# Onsager's bound, improved by the squares of the random-phase approximation: 6 electrons in 6 orbitals of dioxirane

Dioxirane (CH₂O₂, SMILES C1OO1, with its heavy atoms numbered from the left). Bond lengths in Å: O2–O3 1.40; C–O3 1.36; C–H5 1.09. We keep 6 electrons in 6 localized RHF/6-31G* orbitals, and freeze the other 18. Filled in the mean field: 1 = σ(O2–O3), 2 = σ(C–O3), 3 = σ(C–H5). Empty: 4 = σ*(O2–O3), 5 = σ*(C–H5), 6 = σ*(C–O3). The exchange integrals (pq|pq) listed below are rounded up, to keep the repulsion positive.

H = Σ h_pq E_pq + ½ Σ (pq|rs) (E_pq E_rs − δ_qr E_ps), where E_pq = a†_p↑ a_q↑ + a†_p↓ a_q↓. It is defined by these rounded integrals, in millihartree, with h_pq = h_qp and (pq|rs) = (qp|rs) = (rs|pq). Any others are zero.
h11 = −3416, h22 = −3549, h33 = −2823, h44 = −2472, h55 = −1923, h66 = −2503, h12 = −389, h13 = 1, h14 = 249, h15 = −5, h16 = 38, h23 = −102, h24 = 94, h25 = −11, h26 = 99, h34 = −8, h35 = −285, h36 = −110, h45 = 9, h46 = −53, h56 = −58
(11|11) = 762, (11|22) = 548, (11|33) = 299, (11|44) = 700, (11|55) = 308, (11|66) = 494, (22|22) = 807, (22|33) = 386, (22|44) = 534, (22|55) = 390, (22|66) = 675, (33|33) = 716, (33|44) = 283, (33|55) = 647, (33|66) = 445, (44|44) = 703, (44|55) = 290, (44|66) = 478, (55|55) = 637, (55|66) = 444, (66|66) = 647
(12|12) = 34, (13|13) = 2, (14|14) = 215, (15|15) = 3, (16|16) = 20, (23|23) = 11, (24|24) = 28, (25|25) = 11, (26|26) = 172, (34|34) = 1, (35|35) = 158, (36|36) = 29, (45|45) = 2, (46|46) = 19, (56|56) = 26
(11|12) = 29, (11|13) = −15, (11|15) = 6, (11|16) = −43, (11|23) = −1, (11|24) = −33, (11|25) = −11, (11|26) = −85, (11|35) = 55, (11|36) = 20, (11|46) = 10, (11|56) = 2, (22|12) = 47, (22|13) = −7, (22|14) = −137, (22|16) = −2, (22|23) = 14, (22|24) = −16, (22|25) = −2, (22|26) = −98, (22|34) = 4, (22|35) = 86, (22|36) = 41, (22|45) = −4, (22|46) = 20, (22|56) = 17, (33|12) = 26, (33|13) = 14, (33|15) = −2, (33|16) = 12, (33|23) = 8, (33|24) = −10, (33|25) = 20, (33|26) = 89, (33|35) = 13, (33|46) = 2, (33|56) = 11, (44|12) = 11, (44|13) = −13, (44|15) = 8, (44|16) = −39, (44|23) = −2, (44|24) = −21, (44|25) = −11, (44|26) = −106, (44|35) = 47, (44|36) = 19, (44|46) = 4, (44|56) = 3, (55|12) = 28, (55|13) = 11, (55|15) = −5, (55|16) = 12, (55|23) = 5, (55|24) = −11, (55|25) = 16, (55|26) = 85, (55|35) = −5, (55|36) = −2, (55|46) = 2, (55|56) = 6, (66|12) = 44, (66|13) = −3, (66|14) = −95, (66|16) = 5, (66|23) = 10, (66|24) = −17, (66|25) = −1, (66|26) = −18, (66|34) = 3, (66|35) = 108, (66|36) = 25, (66|45) = −3, (66|46) = 16, (66|56) = 5
(12|13) = −2, (12|14) = −7, (12|15) = −2, (12|16) = −9, (12|24) = −25, (12|26) = 14, (12|34) = 1, (12|35) = 12, (12|36) = 2, (12|45) = 1, (12|46) = 17, (12|56) = −1, (13|15) = 1, (13|16) = 2, (13|23) = 1, (13|24) = 2, (13|25) = 2, (13|26) = 5, (13|35) = −2, (13|36) = 1, (13|46) = −1, (13|56) = 2, (14|24) = −16, (14|25) = 2, (14|26) = 83, (14|34) = −6, (14|36) = −12, (14|45) = 7, (14|46) = −30, (14|56) = −9, (15|16) = −1, (15|23) = 1, (15|24) = 1, (15|25) = 2, (15|26) = −4, (15|35) = 4, (15|36) = 2, (15|46) = −1, (15|56) = 3, (16|23) = 2, (16|24) = 15, (16|25) = 1, (16|26) = 20, (16|34) = −1, (16|35) = 7, (16|45) = −1, (16|46) = −12, (23|24) = 1, (23|25) = 9, (23|26) = 11, (23|35) = 8, (23|36) = 15, (23|46) = −1, (23|56) = 13, (24|26) = −8, (24|35) = −5, (24|45) = −2, (24|46) = −15, (24|56) = 1, (25|26) = 10, (25|35) = −4, (25|36) = 12, (25|56) = 14, (26|34) = −3, (26|35) = 35, (26|36) = −4, (26|45) = 2, (26|46) = −12, (26|56) = −5, (34|46) = 2, (35|36) = 6, (35|56) = −8, (36|45) = −1, (36|46) = 1, (36|56) = 22, (45|56) = −1

Proved bounds are rounded outwards, the gaps between them come from the printed numbers, and a number after “at most” is rounded up. Means, estimates and other approximate numbers below are rounded one at a time, so a list of them can miss its exact total in the last digit, and one that shows as zero may just be small. The bounds and gains that are used to compare choices come from unrounded coefficients, so a proof with rounded ones can differ from them. Choices that are combined are tuned again together, so their gains do not simply add.

The aim is to bound the lowest energy E of 6 electrons from below, by writing H as nonnegative operators plus a one-electron operator. Write E12 for E_pq with p = 1 and q = 2, n1 = E11, T12 = E12 + E21 and |A|² = A†A.

## The repulsion as a sum of squares

Measure the densities from their mean-field values: δn1 = n1 − 2, δn2 = n2 − 2, δn3 = n3 − 2, δn4 = n4, δn5 = n5 and δn6 = n6. Let X_pq be δn_p for p = q and T_pq for p < q, and W = ½ Σ (pq|rs) X_pq X_rs, summed over p ≤ q and r ≤ s. Then H − W = Σ h_pq E_pq + J − S. Here J is the mean field's Hartree potential less its Hartree energy, and S = ½ Σ (pr|rq) E_pq is the self-interaction:
J = −9502 + 3218 n1 + 3482 n2 + 2802 n3 + 3034 n4 + 2690 n5 + 3228 n6 + 204 T12 − 16 T13 − 274 T14 + 8 T15 − 66 T16 + 42 T23 − 118 T24 + 14 T25 − 188 T26 + 8 T34 + 308 T35 + 122 T36 − 8 T45 + 64 T46 + 60 T56
S = 518 n1 + 531.5 n2 + 458.5 n3 + 484 n4 + 418.5 n5 + 456.5 n6 + 41.5 T12 − 1.5 T13 − 18.5 T14 + 3 T15 − 25 T16 + 6 T23 − 28 T24 + 6.5 T25 − 55.5 T26 + T34 + 20 T35 + 16 T36 + 5.5 T46 + 13 T56

Completing the square in each X in turn (a Cholesky factorization) writes W as a sum of squares of Hermitian operators, whose weights are all positive: δn1 381, δn2 206, δn3 264, δn4 29, δn5 25, δn6 25, T12 13, T13 0.46, T14 80, T15 0.54, T16 4.6, T23 4.7, T24 1.7, T25 0.64, T26 21, T34 0.31, T35 24, T36 1.8, T45 0.74, T46 0.56, T56 1.8. Dropping W, as Onsager did, leaves
H ≥ −9502 − 716 n1 − 598.5 n2 − 479.5 n3 + 78 n4 + 348.5 n5 + 268.5 n6 − 226.5 T12 − 13.5 T13 − 6.5 T14 − 3 T16 − 66 T23 + 4 T24 − 3.5 T25 − 33.5 T26 − T34 + 3 T35 − 4 T36 + T45 + 5.5 T46 − 11 T56
A one-electron operator is least when the lowest eigenvectors of its matrix are filled with two electrons each. Its eigenvalues, rounded down, are −898.1, −498.8, −398.7, 77.9, 268.5 and 350, so E ≥ −9502 − 2·898.1 − 2·498.8 − 2·398.7 = −13093.2. Here and below, weights and slacks are shown rounded, but the weights' signs and the bounds on the eigenvalues were checked in exact arithmetic.

## A trial state

H is small enough to diagonalize numerically, so we use the ground state and its energy to choose a short trial state, allowing up to seven configurations and 26 determinants in all. For an upper bound, mix these configurations, where |↑↓2↑0↓⟩ means a†_1↑ a†_2↓ a†_3↑ a†_3↓ a†_4↑ a†_6↓ acting on the vacuum, and so on:
φ1 = |222000⟩
φ2 = |022200⟩
φ3 = |202002⟩
φ4 = |220020⟩
φ5 = |↑↑2↓0↓⟩ + |↑↓2↑0↓⟩ − 2|↑↓2↓0↑⟩ − 2|↓↑2↑0↓⟩ + |↓↑2↓0↑⟩ + |↓↓2↑0↑⟩
φ6 = |↑↓2200⟩ − |↓↑2200⟩
φ7 = |2↑↑0↓↓⟩ − 2|2↑↓0↑↓⟩ + |2↑↓0↓↑⟩ + |2↓↑0↑↓⟩ − 2|2↓↑0↓↑⟩ + |2↓↓0↑↑⟩
The determinant |222000⟩ has the energy −2·3416 − 2·3549 − 2·2823 + 762 + 807 + 716 + 4·548 + 4·299 + 4·386 − 2·34 − 2·2 − 2·11 = −12453. By the Slater–Condon rules, the lower triangle of ⟨φi|H + 12453|φj⟩ is
φ1: 0
φ2: 215, 1723
φ3: 172, 0, 1944
φ4: 158, 0, 0, 1771
φ5: −498, −396, −396, 0, 23604
φ6: 32, −506, 0, 0, −90, 3222
φ7: 210, 0, 132, 132, 0, 0, 23454
Take ψ = 500 φ1 − 62 φ2 − 41 φ3 − 43 φ4 + 8 φ5 − 14 φ6 − 4 φ7. Then ⟨ψ|H + 12453|ψ⟩ = −16881857 and ⟨ψ|ψ⟩ = 258726, so E ≤ −12453 − 16881857/258726 ≤ −12518.2.

## Where the slack is

Dropping W treats every X as if it could stay at zero. But in |222000⟩ a transition density T_ia, from an orbital i to an emptier orbital a, has ⟨T_ia²⟩ = n_i − n_a, so the loss should be near ½ Σ (n_i − n_a)(ia|ia) = 215 + 3 + 20 + 28 + 11 + 172 + 1 + 158 + 29 = 637. The bounds are in fact about 575.0 apart, of which ⟨W⟩ in ψ is 519.7, and 55.2 is the one-electron operator's mean in ψ above its minimum. Rounding accounts for the remaining 0.1.

## Squares that nearly vanish on the ground state

The de-excitation E_ia gives zero on the mean-field state, so a square built around it wastes little. With a little T_ia added, w E_ia + c T_ia = (w + c) E_ia + c E_ai has the form of an annihilation operator of the random-phase approximation. For any C = Σ c_pq X_pq and w > 0,
|w E_ia + C|²/w = w E_ai E_ia + ½ (T_ia C + C T_ia) + C²/w + ½ [E_ai − E_ia, C].
The two middle terms come out of W. The commutator is a one-electron operator, by [E_pq, E_rs] = δ_qr E_ps − δ_ps E_rq. The first term has to be paid for by the gap between the two orbitals' levels, which are the coefficients of n_i and n_a in the bound on H above. The operator E_ai E_ia is at most 2, and vanishes if a is empty or i is full, so for any split w = u + v with u, v ≥ 0,
2u (2 − n_i) + 2v n_a − w E_ai E_ia ≥ 0.
Subtracting this from H raises level i by 2u and lowers level a by 2v. For an estimate take C = c T_ia alone. It uses up the term ½ K T_ia² of W, where K = (ia|ia), when c + c²/w = K/2, and its commutator c (n_a − n_i) then gains c for each electron that i has more than a. The levels meet when 2w + 2c reaches their gap Δ, which gives c = KΔ/(2K + 2Δ).

| excitation i → a | K | Δ | c | w | estimated gain |
| --- | --- | --- | --- | --- | --- |
| 1 → 4 | 215 | 794 | 84.6 | 312 | 169 |
| 1 → 5 | 3 | 1064.5 | 1.5 | 531 | 3 |
| 1 → 6 | 20 | 984.5 | 10 | 482 | 20 |
| 2 → 4 | 28 | 676.5 | 13.4 | 325 | 27 |
| 2 → 5 | 11 | 947 | 5.4 | 468 | 11 |
| 2 → 6 | 172 | 867 | 72 | 362 | 144 |
| 3 → 4 | 1 | 557.5 | 0.5 | 278 | 1 |
| 3 → 5 | 158 | 828 | 66.3 | 348 | 133 |
| 3 → 6 | 29 | 748 | 14 | 360 | 28 |

Excitations that share an orbital have to share its distance from the Fermi level, so begin with the best set that share none, leaving out any that gains under a tenth as much as the largest. That is 1 → 4, 2 → 6 and 3 → 5, for an estimated gain of 446. Once T_ia² is used up, W can stay positive only if its other terms with T_ia go too. So each further X_pq enters C with about (ia|pq)/(1 + 2c/w), less whatever any other squares already take of that coupling. Since all the levels have to fit around one Fermi level, we take w and its split into u and v from a numerical optimization of every coefficient, and then tune them to suit this rule for C.

For 1 → 4 take u = 150 and v = 52:
600 − 300 n1 + 104 n4 − 202 E41E14 ≥ 0
|202 E14 + C14|²/202 ≥ 0, with C14 = 75.8 T14 + 7.9 δn1 − 70.6 δn2 − 7.7 δn3 + 9.7 δn4 − 7.5 δn5 − 52.9 δn6 − 5.2 T12 − 0.5 T13 + 0.4 T15 − 1.7 T16 − 0.9 T23 − 8.7 T24 + 0.3 T25 + 23.9 T26 − 3.2 T34 − 0.6 T35 − 6.6 T36 + 3.9 T45 − 16.4 T46 − 4.9 T56
½ [E41 − E14, C14] = −75.8 n1 + 75.8 n4 + 4.35 T12 + 1.6 T13 − 0.9 T14 − 1.95 T15 + 8.2 T16 − 2.6 T24 − 0.25 T34 + 0.2 T45 − 0.85 T46

For 2 → 6 take u = 70 and v = 150:
280 − 140 n2 + 300 n6 − 220 E62E26 ≥ 0
|220 E26 + C26|²/220 ≥ 0, with C26 = 63.9 T26 − 57.4 δn1 − 55 δn2 + 57.1 δn3 − 70.6 δn4 + 55.3 δn5 − 7.8 δn6 + 9.2 T12 + 3.3 T13 + 26 T14 − 2.8 T15 + 12.7 T16 + 6.8 T23 − 3.6 T24 + 6.5 T25 − 1.4 T34 + 10.1 T35 − 1.8 T36 + 0.7 T45 − 5.1 T46 − 2.1 T56
½ [E62 − E26, C26] = −63.9 n2 + 63.9 n6 − 6.35 T12 + 4.6 T16 + 0.9 T23 + 2.55 T24 + 1.05 T25 − 23.6 T26 + 3.4 T36 − 1.8 T46 + 3.25 T56

For 3 → 5 take u = 100 and v = 190:
400 − 200 n3 + 380 n5 − 290 E53E35 ≥ 0
|290 E35 + C35|²/290 ≥ 0, with C35 = 64.2 T35 + 41.8 δn1 + 62.8 δn2 + 5.3 δn3 + 37.1 δn4 − 7 δn5 + 75.1 δn6 + 7.7 T12 − 1.6 T13 − 0.9 T14 + 2.9 T15 + 4 T16 + 5.1 T23 − 3.3 T24 − 3.2 T25 + 13.3 T26 + 0.1 T34 + 4.2 T36 + 0.3 T46 − 5.4 T56
½ [E53 − E35, C35] = −64.2 n3 + 64.2 n5 − 1.45 T13 − 0.8 T15 + 1.6 T23 + 2.55 T25 + 6.15 T35 + 2.7 T36 + 0.05 T45 + 2.1 T56

Subtract all these nonnegative operators from H. An exact Cholesky factorization confirms that what remains of W is still a sum of squares. Its terms in the T_ia² are roughly
0.18 T14² + 1.4 T15² + 9.2 T16² + 14 T24² + 5.3 T25² + 0.10 T26² + 0.44 T34² + 0.12 T35² + 14 T36²
Dropping it leaves
H ≥ −10782 − 340.2 n1 − 394.6 n2 − 215.3 n3 − 101.8 n4 − 95.7 n5 − 95.4 n6 − 224.5 T12 − 13.65 T13 − 5.6 T14 + 2.75 T15 − 15.8 T16 − 68.5 T23 + 4.05 T24 − 7.1 T25 − 9.9 T26 − 0.75 T34 − 3.15 T35 − 10.1 T36 + 0.75 T45 + 8.15 T46 − 16.35 T56
Its eigenvalues, rounded down, are −603.8, −221.6, −129, −114.2, −99.2 and −75.5, so E ≥ −10782 − 2·603.8 − 2·221.6 − 2·129 = −12690.8.

The lower bound is at most 172.6 below the upper bound. Evaluating each nonnegative part in ψ shows where that slack lies.

| part | slack |
| --- | --- |
| the bound on E41E14 | 6.8 |
| the square for 1 → 4 | 18.2 |
| the bound on E62E26 | 3.5 |
| the square for 2 → 6 | 18.1 |
| the bound on E53E35 | 4.3 |
| the square for 3 → 5 | 8.9 |
| what remains of W | 92.0 |
| the one-electron part | 20.9 |
| rounding of the total and of the rows above | −0.1 |

## What to add next

- A square for another excitation takes its exchange integral out of W, but competes for the same gaps.
- The bound on E_ai E_ia is loose when both electrons have moved from i to a. Squares of pair operators can put that slack to use. A plain square leaves a loss of K − 2c = K²/(K + Δ), which is roughly twice the pair's true correlation energy, so they should win back about half of that.
- Any sum q of the δn is an integer, so q(q + 1) ≥ 0 and q(q − 1) ≥ 0. Subtracting a multiple of the first spends some of W to lower those orbitals' levels, and of the second to raise them, which can leave more room for u and v.
- A leftover term in T_ia lets the one-electron part mix i and a without paying any repulsion. Centring the squares on another density adds that density's potential, which can cancel the term.

With every coefficient optimized numerically, the inequalities used so far would give about −12688.0. The table has a selection of candidates. Of the other excitations, we try only the five with the largest estimated gains. The last column is how much each candidate would add to that, optimized in the same way (computed, not proved).

| candidate | evidence | gain |
| --- | --- | --- |
| a square for 1 → 5 | what remains of W's T15² term is 3 in ψ, and level 5 is now 245 above level 1 | 3.7 |
| a square for 1 → 6 | what remains of W's T16² term is 18 in ψ, and level 6 is now 245 above level 1 | 10.2 |
| a square for 2 → 4 | what remains of W's T24² term is 26 in ψ, and level 4 is now 293 above level 2 | 18.6 |
| a square for 2 → 5 | what remains of W's T25² term is 10 in ψ, and level 5 is now 299 above level 2 | 6.8 |
| a square for 3 → 6 | what remains of W's T36² term is 28 in ψ, and level 6 is now 120 above level 3 | 19.7 |
| pair squares for 1 → 4 | ½ K²/(K + Δ) ≈ 22.9 | 17.5 |
| pair squares for 2 → 6 | ½ K²/(K + Δ) ≈ 14.2 | 12.3 |
| pair squares for 3 → 5 | ½ K²/(K + Δ) ≈ 12.7 | 10.9 |
| an upward shift of levels 1 and 4 | now at −340 and −102 | 0.0 |
| a downward shift of levels 3 and 5 | now at −215 and −96 | 0.0 |
| new centres | T16 has the coefficient −16, and level 6 is now 245 above level 1 | 5.7 |

Go through the best candidates in order of gain, keeping each that still adds enough to those already kept, up to three now and two more in a second and last round. What counts as enough is set afresh in each round, from its best gain and the distance to the upper bound. Take a square for 3 → 6, a square for 2 → 4 and pair squares for 1 → 4, for a bound of about −12633.6.

After that the others would add: a square for 1 → 5, 3.8; a square for 1 → 6, 6.7; a square for 2 → 5, 8.4; pair squares for 2 → 6, 14.3; pair squares for 3 → 5, 12.1; an upward shift of levels 1 and 4, 0.0; a downward shift of levels 3 and 5, 0.0; new centres, 3.7.

Take pair squares for 2 → 6 and pair squares for 3 → 5 as well, for a bound of about −12607.2.

## The improved proof

Start again from Onsager's form of H, with new weights and with operators D in place of the C. The weights are found as before, and the D follow the same rule as the C. With that rule and the rounding, the proof can fall short of the optimized bound.

With the pair operator P_p = a_p↓ a_p↑, the bound on E_ai E_ia still holds after subtracting 2u |P_i†|² + 2v |P_a|². Put in their place 2u |P_i† + t P_a†|² + 2v |P_a + t P_i|², which nearly vanish if −t is near the amplitude for moving the pair from i to a. Since 2 (P_a†P_i + P_i†P_a) = T_ia² − 2 E_ai E_ia + n_a − n_i, 2|P_i|² ≤ n_i and 2|P_a†|² ≤ 2 − n_a, that gives
2u (2 − n_i) + 2v n_a + ½ s (T_ia² + n_a − n_i) + u t² (2 − n_a) + v t² n_i − w E_ai E_ia ≥ 0,
where s = 2 (u + v) t and w = u + v + s. We round u t² and v t² up.

For 1 → 4 take u = 160, v = 33 and s = 67, so that t ≈ 0.17:
649.8 − 352.5 n1 + 94.6 n4 + 33.5 T14² − 260 E41E14 ≥ 0
|260 E14 + D14|²/260 ≥ 0, with D14 = 57.7 T14 + 10.8 δn1 − 84.1 δn2 − 11.2 δn3 + 13.7 δn4 − 11 δn5 − 64.1 δn6 − 7.2 T12 − 0.6 T13 + 0.6 T15 − 2 T16 − 0.9 T23 − 9.3 T24 + 0.4 T25 + 31.2 T26 − 3.9 T34 − T35 − 6.8 T36 + 4.7 T45 − 20.4 T46 − 5.4 T56
½ [E41 − E14, D14] = −57.7 n1 + 57.7 n4 + 4.65 T12 + 1.95 T13 − 1.45 T14 − 2.35 T15 + 10.2 T16 − 3.6 T24 − 0.3 T34 + 0.3 T45 − T46

For 2 → 6 take u = 40, v = 130 and s = 58, so that t ≈ 0.17:
162.4 − 105.2 n2 + 287.8 n6 + 29 T26² − 228 E62E26 ≥ 0
|228 E26 + D26|²/228 ≥ 0, with D26 = 43.9 T26 − 67 δn1 − 61.4 δn2 + 65.7 δn3 − 82.1 δn4 + 63.8 δn5 − 8.2 δn6 + 10.4 T12 + 3.9 T13 + 27.4 T14 − 3.2 T15 + 14.6 T16 + 7.8 T23 − 3.4 T24 + 7.5 T25 − 1.5 T34 + 11.8 T35 − 1.6 T36 + 0.6 T45 − 5.4 T46 − 2 T56
½ [E62 − E26, D26] = −43.9 n2 + 43.9 n6 − 7.3 T12 + 5.2 T16 + 0.8 T23 + 2.7 T24 + T25 − 26.6 T26 + 3.9 T36 − 1.7 T46 + 3.75 T56

For 3 → 5 take u = 72, v = 150 and s = 58, so that t ≈ 0.13:
290.6 − 170.4 n3 + 327.7 n5 + 29 T35² − 280 E53E35 ≥ 0
|280 E35 + D35|²/280 ≥ 0, with D35 = 42.7 T35 + 46.9 δn1 + 69.5 δn2 + 4.6 δn3 + 42.1 δn4 − 9 δn5 + 82.5 δn6 + 8 T12 − 1.8 T13 − 1.1 T14 + 3.3 T15 + 4.3 T16 + 5.3 T23 − 3.2 T24 − 3.8 T25 + 14.5 T26 + 0.1 T34 + 3.9 T36 + 0.1 T46 − 6.3 T56
½ [E53 − E35, D35] = −42.7 n3 + 42.7 n5 − 1.65 T13 − 0.9 T15 + 1.9 T23 + 2.65 T25 + 6.8 T35 + 3.15 T36 + 0.05 T45 + 1.95 T56

For 3 → 6 take u = 47 and v = 0:
188 − 94 n3 − 47 E63E36 ≥ 0
|47 E36 + D36|²/47 ≥ 0, with D36 = 11.4 T36 + 12.2 δn1 + 22.6 δn2 + 0.1 δn3 + 11.6 δn4 − δn5 + 12.9 δn6 + T12 + 0.7 T13 − 1.2 T14 + 1.3 T15 + 10 T23 − 0.2 T24 + 8.2 T25 − 0.3 T26 − 0.2 T34 + 0.7 T35 − 0.5 T45 − 0.1 T46 + 14.7 T56
½ [E63 − E36, D36] = −11.4 n3 + 11.4 n6 + 0.35 T16 + 0.15 T23 + 5 T26 + 0.05 T34 − 7.35 T35 − 6.4 T36 − 0.1 T46 + 0.35 T56

For 2 → 4 take u = 31 and v = 0:
124 − 62 n2 − 31 E42E24 ≥ 0
|31 E24 + D24|²/31 ≥ 0, with D24 = 10.1 T24 − 19.9 δn1 − 13.3 δn2 − 5.3 δn3 − 12.9 δn4 − 6.1 δn5 − 12 δn6 − 15.1 T12 + 1.2 T13 − 1.1 T14 + 0.6 T15 + 9.3 T16 + 0.8 T23 + 0.1 T25 − 0.5 T26 − 0.2 T34 − 0.4 T35 − 0.1 T36 − T45 − 10 T46 + 0.3 T56
½ [E42 − E24, D24] = −10.1 n2 + 10.1 n4 + 0.55 T12 − 7.55 T14 + 0.1 T23 − 0.2 T24 + 0.5 T25 + 5 T26 + 0.4 T34 + 0.05 T45 − 0.25 T46

Subtract all these nonnegative operators from H. An exact Cholesky factorization confirms that what remains of W is still a sum of squares. Its terms in the T_ia² are roughly
0.13 T14² + 1.4 T15² + 6.2 T16² + 0.19 T24² + 3.8 T25² + 0.14 T26² + 0.43 T34² + 0.16 T35² + 0.091 T36²
Dropping it leaves
H ≥ −10916.8 − 305.8 n1 − 377.3 n2 − 161 n3 − 84.4 n4 − 21.9 n5 − 74.6 n6 − 224.4 T12 − 13.8 T13 + 2.5 T14 + 3.25 T15 − 18.75 T16 − 68.95 T23 + 5.1 T24 − 7.65 T25 − 16.9 T26 − 1.15 T34 + 3.55 T35 − 4.65 T36 + 0.6 T45 + 8.55 T46 − 17.05 T56
Its eigenvalues, rounded down, are −579.3, −172, −95.8, −89.8, −72.6 and −15.8, so E ≥ −10916.8 − 2·579.3 − 2·172 − 2·95.8 = −12611.

The lower bound is at most 92.8 below the upper bound. Evaluating each nonnegative part in ψ shows where that slack lies.

| part | slack |
| --- | --- |
| the bound on E41E14 | 1.9 |
| the square for 1 → 4 | 5.0 |
| the bound on E62E26 | 3.4 |
| the square for 2 → 6 | 8.3 |
| the bound on E53E35 | 1.4 |
| the square for 3 → 5 | 2.7 |
| the bound on E63E36 | 1.4 |
| the square for 3 → 6 | 8.6 |
| the bound on E42E24 | 1.1 |
| the square for 2 → 4 | 12.1 |
| what remains of W | 28.8 |
| the one-electron part | 18.1 |

## Result

So −12611.0 ≤ E ≤ −12518.2 is proved for this Hamiltonian. The window is 92.8 millihartree wide, against the 65.2 by which the upper bound lies below the mean-field determinant. Diagonalizing in floating point gives E ≈ −12522.8, which isn't part of the proof.